Li₃Be¹²⁺ as an irregular planar cluster: a lower bound from the local energy, built term by term

An electron moves around these fixed nuclei, with positions (x, y, z) in bohr:
  1: charge 4 at (−0.33, 0.09, 0)
  2: charge 3 at (−0.07, −0.3, 0)
  3: charge 3 at (0.23, 0.15, 0)
  4: charge 3 at (0.64, −0.06, 0)
E is the ground-state energy. In atomic units, without the constant repulsion between the nuclei, H = −∇²/2 + V, where V is the sum over the nuclei of −(charge)/(distance from the nucleus). Write Δ for ∇².
A variational calculation with many Gaussians gives E ≈ −25.38 (computed). The task is to prove a lower bound without a basis set.

Terms that are alike share a coefficient, and are written as sums:
  Σ is over all the nuclei
  Σ_A is over nucleus 1
  Σ_B is over nucleus 2
  Σ_C is over nucleus 3
  Σ_D is over nucleus 4
  Σ_K is over the pair (1, 2), 0.47 apart
  Σ_M is over the pair (1, 3), 0.56 apart
  Σ_N is over the pair (2, 3), 0.54 apart
Inside a sum, a is the electron's distance from the first nucleus and b from the second. So |∇a| = 1 and Δa = 2/a, and c = ∇a·∇b is the cosine of the angle between the directions to the two nuclei. Also r² = x² + y² + z².

The local energy of φ = exp(−S) is
  W = Hφ/φ = V + ΔS/2 − |∇S|²/2.
For any state ψ, integration by parts gives ⟨ψ|H − W|ψ⟩ = ∫|∇ψ − ψ∇φ/φ|²/2 ≥ 0, so E ≥ inf W (Barta's inequality). Here S must be finite inside the region. It may have cusps, but no kink across a surface, which would add a delta function to W. W is concave in the coefficients of S, so optimizing them is a convex problem with one constraint for each configuration, and only a few constraints are active. Adding a multiple of f to S changes W at the rate Δf/2 − ∇S·∇f. It can raise the best bound by at most its coefficient times the sum of these rates, weighted by the active constraints' Lagrange multipliers. Limits are for ε → 0⁺. Where W diverges, the constraint is that its leading coefficient is not negative, and the rates are those of that coefficient. The rates use the printed coefficients. Multipliers and optimized values are only computed. The multipliers add up to 1, apart from those where W diverges, and negligible ones are left out. “Proved” means that W ≥ the bound was verified for all configurations by interval arithmetic on boxes, with 1/r as a coordinate far away, and with each pole bounded through its coefficient. Proved bounds are rounded down, and the gaps and their percentages come from the bounds and E as printed.

Start with S = α Σ_A(a) + β Σ_B(a) + γ Σ_C(a) + δ Σ_D(a), a product of orbitals on all the nuclei. W's poles at the nuclei must not be negative, so α ≥ 4, β ≥ 3, γ ≥ 3 and δ ≥ 3. But far away all the ∇a are parallel, so |∇S|² tends to at least 169, and the best bound is only −169/2. S needs each cusp only near its own nucleus.

Each new term comes from a scan of simple ones, with additive constants sized from the variational calculation. Every candidate in turn is added, with all the coefficients roughly optimized, and one is picked by how close its bound comes to the computed E, with a penalty for a long formula. The other candidates shown are sampled afterwards, favouring those that gain, but leaving out any that beat it or nearly tie. Pairs of the candidates shown are tried too, though some may be skipped. A pair is kept only if it looks clearly better than those tried that include the term picked and have no tiny coefficient. The search also tries dropping a term that it added earlier, or changing any additive constant in it. These tries are reported only when they are adopted.

Round 1. About 380 candidates are tried for a term ηf, including these:
  f = Σ_M(ln(a² + b²)), Δf = Σ_M(12/(a² + b²) − 4a²/(a² + b²)² − 4b²/(a² + b²)² − 8abc/(a² + b²)²).
  f = ln(Σ(1/(2 + a)⁴)), for which, with m for the sum, ∇m = Σ((−4/(2 + a)⁵)∇a), Δm = Σ(20/(2 + a)⁶ − 8/(a(2 + a)⁵)) and Δf = Δm/m − |∇m|²/m².
  f = Σ_N(1/(a² + b²)), Δf = Σ_N(−12/(a² + b²)² + 8a²/(a² + b²)³ + 8b²/(a² + b²)³ + 16abc/(a² + b²)³).
  f = Σ_K(ln(0.3 + ab)), Δf = Σ_K(2a/(b(0.3 + ab)) + 2b/(a(0.3 + ab)) + 2c/(0.3 + ab) − a²/(0.3 + ab)² − b²/(0.3 + ab)² − 2abc/(0.3 + ab)²).
  f = ln(Σ(exp(−3a))), for which, with m for the sum, ∇m = Σ((−3 exp(−3a))∇a), Δm = Σ((9 − 6/a) exp(−3a)) and Δf = Δm/m − |∇m|²/m².
With all the coefficients optimized again:
  f | best η | bound
  Σ_M(ln(a² + b²)) | no gain (meaning under about 1% of what is left to gain)
  ln(Σ(1/(2 + a)⁴)) | −4.5 | −27.4
  Σ_N(1/(a² + b²)) | no gain
  Σ_K(ln(0.3 + ab)) | 3.1 | −54.8
  ln(Σ(exp(−3a))) | −1.7 | −26.4
Keep ln(Σ(exp(−3a))), so that S = α Σ_A(a) + β Σ_B(a) + γ Σ_C(a) + δ Σ_D(a) + η ln(Σ(exp(−3a))).
With η = −1.66, δ = 0.1, γ = 0.13, β = 0.08 and α = 0.8, E ≥ −26.46 is proved, which leaves a gap of 1.1 to the computed E.
At the optimum, the active constraints are:
  (1) (0.09, −0.11, 0.19), 0.31 from nucleus 2: multiplier 0.6
  (2) (−0.44, 0.07, 0.1), 0.15 from nucleus 1: multiplier 0.31
  (3) (0.32, 0.19, 0), 0.098 from nucleus 3: multiplier 0.09

Round 2. About 330 candidates are tried for a term ζf, including these:
  f = ln(Σ_A(exp(−4a)) + Σ_B(exp(−4a)) + Σ_C(exp(−4a)) + 0.1 Σ_D(exp(−4a))).
  f = Σ_K(1/(a + b)), Δf = Σ_K(−2/(a(a + b)²) − 2/(b(a + b)²) + 4(1 + c)/(a + b)³).
  f = Σ_D(a²/(1 + a)), Δf = Σ_D(6/(1 + a) − 6a/(1 + a)² + 2a²/(1 + a)³).
  f = Σ_M(ln(a + b)), Δf = Σ_M(2/(a(a + b)) + 2/(b(a + b)) − 2(1 + c)/(a + b)²).
  f = Σ_D(a²/(0.3 + a)), Δf = Σ_D(6/(0.3 + a) − 6a/(0.3 + a)² + 2a²/(0.3 + a)³).
With all the coefficients optimized again:
  f | rates at (1), (2), (3) | weighted sum | best ζ | bound
  ln(Σ_A(exp(−4a)) + Σ_B(exp(−4a)) + Σ_C(exp(−4a)) + 0.1 Σ_D(exp(−4a))) | 1.5, −0.0072, −17 | −0.63 | −0.29 | −26.34
  Σ_K(1/(a + b)) | 3.4, 11, 4.6 | 5.9 | 0.039 | −26.21
  Σ_D(a²/(1 + a)) | 1.18, −2.99, 2.11 | −0.029 | no gain
  Σ_M(ln(a + b)) | −0.80, −5.4, 1.4 | −2.0 | −0.14 | −26.13
  Σ_D(a²/(0.3 + a)) | 1.5, −3.8, 3.2 | 0.01 | no gain
Keep Σ_M(ln(a + b)), so that S = α Σ_A(a) + β Σ_B(a) + γ Σ_C(a) + δ Σ_D(a) + η ln(Σ(exp(−3a))) + ζ Σ_M(ln(a + b)).
With ζ = −0.14, η = −1.65, δ = 0.14, γ = 0.27, β = 0.09 and α = 0.96, E ≥ −26.16 is proved, which leaves a gap of 0.78.
At the optimum, the active constraints are:
  (1) (0.06, −0.07, 0.18), 0.32 from nucleus 2: multiplier 0.27
  (2) (0.03, −0.48, 0), 0.21 from nucleus 2: multiplier 0.26
  (3) (−0.39, 0.1, 0.14), 0.15 from nucleus 1: multiplier 0.25
  (4) (−0.08, 0.05, 0), 0.25 from nucleus 1: multiplier 0.12
  (5) (0.31, 0.17, 0), 0.082 from nucleus 3: multiplier 0.05
  (6) (−0.17, 0.1, 0), 0.16 from nucleus 1: multiplier 0.05

Round 3. About 330 candidates are tried for a term κf, including these:
  f = x²/(0.1 + r²), Δf = 2/(0.1 + r²) − 14x²/(0.1 + r²)² + 8r²x²/(0.1 + r²)³.
  f = Σ_B(1/(0.03 + a²)), Δf = Σ_B(8a²/(0.03 + a²)³ − 6/(0.03 + a²)²).
  f = Σ_N(ab/(a + b)), Δf = Σ_N(2a/(b(a + b)) + 2b/(a(a + b)) + 2c/(a + b) − 2a(2 + c)/(a + b)² − 2b(2 + c)/(a + b)² + 4ab(1 + c)/(a + b)³).
  f = Σ_B(√(0.1 + a²)), Δf = Σ_B(3/√(0.1 + a²) − a²/((0.1 + a²)√(0.1 + a²))).
With all the coefficients optimized again:
  f | rates at (1), (2), (3), (4), (5), (6) | weighted sum | best κ | bound
  x²/(0.1 + r²) | 5.7, 2.8, −6.5, 6.3, −8.8, 1.1 | 1.0 | no gain
  Σ_B(1/(0.03 + a²)) | 59, 290, 48, 29, 34, 30 | 110 | 0.0011 | −26.04
  Σ_N(ab/(a + b)) | −0.28, −0.85, −1.3, 0.57, 5.5, 0.79 | −0.24 | −0.097 | −26.12
  Σ_B(√(0.1 + a²)) | 1.7, 0.71, −1.5, 2.1, −1.7, 1.5 | 0.51 | 0.43 | −25.99
Keep Σ_B(√(0.1 + a²)), so that S = α Σ_A(a) + β Σ_B(a) + γ Σ_C(a) + δ Σ_D(a) + η ln(Σ(exp(−3a))) + ζ Σ_M(ln(a + b)) + κ Σ_B(√(0.1 + a²)).
With κ = 0.43, ζ = −0.17, η = −1.68, δ = 0.05, γ = 0.34, β = −0.24 and α = 0.99, E ≥ −26.02 is proved, which leaves a gap of 0.64.
At the optimum, the active constraints are:
  (1) (−0.43, 0.12, 0.2), 0.23 from nucleus 1: multiplier 0.35
  (2) (0.12, −0.11, 0.15), 0.31 from nucleus 2: multiplier 0.23
  (3) (−0.17, 0.1, 0), 0.16 from nucleus 1: multiplier 0.21
  (4) (0.06, −0.41, 0), 0.17 from nucleus 2: multiplier 0.11
  (5) (0.34, 0.23, 0), 0.14 from nucleus 3: multiplier 0.08
  (6) (−0.03, −0.34, 0), 0.057 from nucleus 2: multiplier 0.02

Round 4. About 320 candidates are tried for a term νf, including these:
  f = ln(0.2 Σ_A(exp(−5a)) + Σ_B(exp(−5a)) + Σ_C(exp(−5a)) + Σ_D(exp(−5a))).
  f = Σ_M((a − b)³), Δf = Σ_M(−6a²/b + 30a + 6b²/a − 30b − 12ac + 12bc).
  f = ln(Σ(a)), for which, with m for the sum, ∇m = Σ((1)∇a), Δm = Σ(2/a) and Δf = Δm/m − |∇m|²/m².
  f = Σ_M(a/(a + b)), Δf = Σ_M(2/(a(a + b)) − 2(2 + c)/(a + b)² − 2a/(b(a + b)²) + 4a(1 + c)/(a + b)³).
  f = xy/(0.1 + r²)², Δf = 24r²xy/(0.1 + r²)⁴ − 28xy/(0.1 + r²)³.
  f = ln(Σ_A(exp(−3a)) + Σ_B(exp(−3a)) + Σ_C(exp(−3a)) + 0.2 Σ_D(exp(−3a))).
  f = Σ_K(ln(0.3 + (a − b)²)), Δf = Σ_K(4(a − b)/(a(0.3 + (a − b)²)) − 4(a − b)/(b(0.3 + (a − b)²)) + 4(1 − c)/(0.3 + (a − b)²) + 8(a − b)²(c − 1)/(0.3 + (a − b)²)²).
With all the coefficients optimized again:
  f | rates at (1), (2), (3), (4), (5), (6) | weighted sum | best ν | bound
  ln(0.2 Σ_A(exp(−5a)) + Σ_B(exp(−5a)) + Σ_C(exp(−5a)) + Σ_D(exp(−5a))) | 13, 1.0, −5.5, −1.4, −7.3, −55 | 1.8 | 0.13 | −25.90
  Σ_M((a − b)³) | 0.46, 0.81, −2.7, 0.11, −4.3, −0.10 | −0.55 | no gain
  ln(Σ(a)) | −4.91, 2.79, 6.47, −2.29, −1.29, 4.64 | 0.020 | no gain
  Σ_M(a/(a + b)) | −0.98, −0.78, 4.3, −0.46, −1.4, −0.96 | 0.20 | no gain
  xy/(0.1 + r²)² | 2.8, 42, 75, 14, −22, 11 | 26 | 0.0032 | −25.95
  ln(Σ_A(exp(−3a)) + Σ_B(exp(−3a)) + Σ_C(exp(−3a)) + 0.2 Σ_D(exp(−3a))) | 5.9, −0.92, −7.3, 0.99, −3.1, −23 | −0.28 | −0.21 | −25.93
  Σ_K(ln(0.3 + (a − b)²)) | −2.5, −0.24, −0.59, −8.2, 1.7, −29 | −2.4 | −0.013 | −25.97
Keep ln(0.2 Σ_A(exp(−5a)) + Σ_B(exp(−5a)) + Σ_C(exp(−5a)) + Σ_D(exp(−5a))), so that S = α Σ_A(a) + β Σ_B(a) + γ Σ_C(a) + δ Σ_D(a) + η ln(Σ(exp(−3a))) + ζ Σ_M(ln(a + b)) + κ Σ_B(√(0.1 + a²)) + ν ln(0.2 Σ_A(exp(−5a)) + Σ_B(exp(−5a)) + Σ_C(exp(−5a)) + Σ_D(exp(−5a))).
With ν = 0.1, κ = 0.45, ζ = −0.15, η = −1.9, δ = −0.07, γ = 0.42, β = −0.22 and α = 0.73, E ≥ −25.93 is proved, which leaves a gap of 0.55.
At the optimum, the active constraints are:
  (1) (−0.09, −0.1, 0.31), 0.37 from nucleus 2: multiplier 0.3
  (2) (−0.11, 0.06, 0), 0.22 from nucleus 1: multiplier 0.25
  (3) (0.33, 0.33, 0), 0.21 from nucleus 3: multiplier 0.21
  (4) (0, −0.38, 0), 0.11 from nucleus 2: multiplier 0.15
  (5) (−0.44, 0.15, 0), 0.13 from nucleus 1: multiplier 0.09

Round 5. About 310 candidates are tried for a term τf, including these:
  f = x²/√(0.1 + r²), Δf = −7x²/((0.1 + r²)√(0.1 + r²)) + 3r²x²/((0.1 + r²)²√(0.1 + r²)) + 2/√(0.1 + r²).
  f = y²/(0.1 + r²)², Δf = 2/(0.1 + r²)² − 28y²/(0.1 + r²)³ + 24r²y²/(0.1 + r²)⁴.
  f = Σ_K(ln(a² + b²)), Δf = Σ_K(12/(a² + b²) − 4a²/(a² + b²)² − 4b²/(a² + b²)² − 8abc/(a² + b²)²).
  f = Σ_C(ln(0.3 + a)), Δf = Σ_C(2/(a(0.3 + a)) − 1/(0.3 + a)²).
  f = √(0.3 + r²), Δf = 3/√(0.3 + r²) − r²/((0.3 + r²)√(0.3 + r²)).
  f = Σ_K(1/(a + b)).
  f = √(0.1 + r²), Δf = 3/√(0.1 + r²) − r²/((0.1 + r²)√(0.1 + r²)).
With all the coefficients optimized again:
  f | rates at (1), (2), (3), (4), (5) | weighted sum | best τ | bound
  x²/√(0.1 + r²) | 2.0, 2.4, −1.1, 2.0, −6.1 | 0.72 | 0.018 | −25.90
  y²/(0.1 + r²)² | 17, 39, −8.6, −41, 5.3 | 7.4 | no gain
  Σ_K(ln(a² + b²)) | −5.6, 21, −10, −9.7, −13 | −1.2 | no gain
  Σ_C(ln(0.3 + a)) | −2.1, 4.5, −2.5, −2.6, −4.4 | −0.82 | −0.20 | −25.81
  √(0.3 + r²) | −0.078, 2.7, −1.4, −0.62, −2.0 | 0.085 | 0.90 | −25.83
  Σ_K(1/(a + b)) | 7.3, −10, 4.1, 9.3, 14 | 3.2 | 0.0076 | −25.89
  √(0.1 + r²) | −0.39, 4.3, −2.0, −1.1, −2.8 | 0.12 | 0.25 | −25.87
Keep Σ_C(ln(0.3 + a)), so that S = α Σ_A(a) + β Σ_B(a) + γ Σ_C(a) + δ Σ_D(a) + η ln(Σ(exp(−3a))) + ζ Σ_M(ln(a + b)) + κ Σ_B(√(0.1 + a²)) + ν ln(0.2 Σ_A(exp(−5a)) + Σ_B(exp(−5a)) + Σ_C(exp(−5a)) + Σ_D(exp(−5a))) + τ Σ_C(ln(0.3 + a)).
With τ = −0.2, ν = 0.2, κ = 0.6, ζ = −0.13, η = −2.155, δ = −0.34, γ = 0.802, β = −0.27 and α = 0.424, E ≥ −25.83 is proved, which leaves a gap of 0.45.

Round 6. About 300 candidates are tried for a term ξf, including these:
  f = Σ_N((a − b)³), Δf = Σ_N(−6a²/b + 30a + 6b²/a − 30b − 12ac + 12bc).
  f = Σ_C(ln(0.1 + a)), Δf = Σ_C(2/(a(0.1 + a)) − 1/(0.1 + a)²).
  f = Σ_N(a/(a + b)), Δf = Σ_N(2/(a(a + b)) − 2(2 + c)/(a + b)² − 2a/(b(a + b)²) + 4a(1 + c)/(a + b)³).
  f = Σ_B(a²/(1 + a)), Δf = Σ_B(6/(1 + a) − 6a/(1 + a)² + 2a²/(1 + a)³).
  f = Σ_B(ln(1 + a)), Δf = Σ_B(2/(a(1 + a)) − 1/(1 + a)²).
  f = ln(Σ_A(exp(−4a)) + Σ_B(exp(−4a)) + Σ_C(exp(−4a)) + 0.2 Σ_D(exp(−4a))).
  f = Σ_M(b/(1 + a)), Δf = Σ_M(2/(b(1 + a)) − 2b/(a(1 + a)²) − 2c/(1 + a)² + 2b/(1 + a)³).
With all the coefficients optimized again:
  f | best ξ | bound
  Σ_N((a − b)³) | no gain
  Σ_C(ln(0.1 + a)) | no gain
  Σ_N(a/(a + b)) | no gain
  Σ_B(a²/(1 + a)) | 0.56 | −25.76
  Σ_B(ln(1 + a)) | −0.66 | −25.76
  ln(Σ_A(exp(−4a)) + Σ_B(exp(−4a)) + Σ_C(exp(−4a)) + 0.2 Σ_D(exp(−4a))) | −0.14 | −25.74
  Σ_M(b/(1 + a)) | −0.40 | −25.79
Keep ln(Σ_A(exp(−4a)) + Σ_B(exp(−4a)) + Σ_C(exp(−4a)) + 0.2 Σ_D(exp(−4a))), so that S = α Σ_A(a) + β Σ_B(a) + γ Σ_C(a) + δ Σ_D(a) + η ln(Σ(exp(−3a))) + ζ Σ_M(ln(a + b)) + κ Σ_B(√(0.1 + a²)) + ν ln(0.2 Σ_A(exp(−5a)) + Σ_B(exp(−5a)) + Σ_C(exp(−5a)) + Σ_D(exp(−5a))) + τ Σ_C(ln(0.3 + a)) + ξ ln(Σ_A(exp(−4a)) + Σ_B(exp(−4a)) + Σ_C(exp(−4a)) + 0.2 Σ_D(exp(−4a))).
With ξ = −0.14, τ = −0.2, ν = 0.2, κ = 0.54, ζ = −0.12, η = −1.89, δ = −0.28, γ = 0.82, β = −0.19 and α = 0.501, E ≥ −25.76 is proved, which leaves a gap of 0.38.

In all, S = 0.501 Σ_A(a) − 0.19 Σ_B(a) + 0.82 Σ_C(a) − 0.28 Σ_D(a) − 1.89 ln(Σ(exp(−3a))) − 0.12 Σ_M(ln(a + b)) + 0.54 Σ_B(√(0.1 + a²)) + 0.2 ln(0.2 Σ_A(exp(−5a)) + Σ_B(exp(−5a)) + Σ_C(exp(−5a)) + Σ_D(exp(−5a))) − 0.2 Σ_C(ln(0.3 + a)) − 0.14 ln(Σ_A(exp(−4a)) + Σ_B(exp(−4a)) + Σ_C(exp(−4a)) + 0.2 Σ_D(exp(−4a)))
gives E ≥ −25.76. The gap is 1.5% of the binding energy, −E.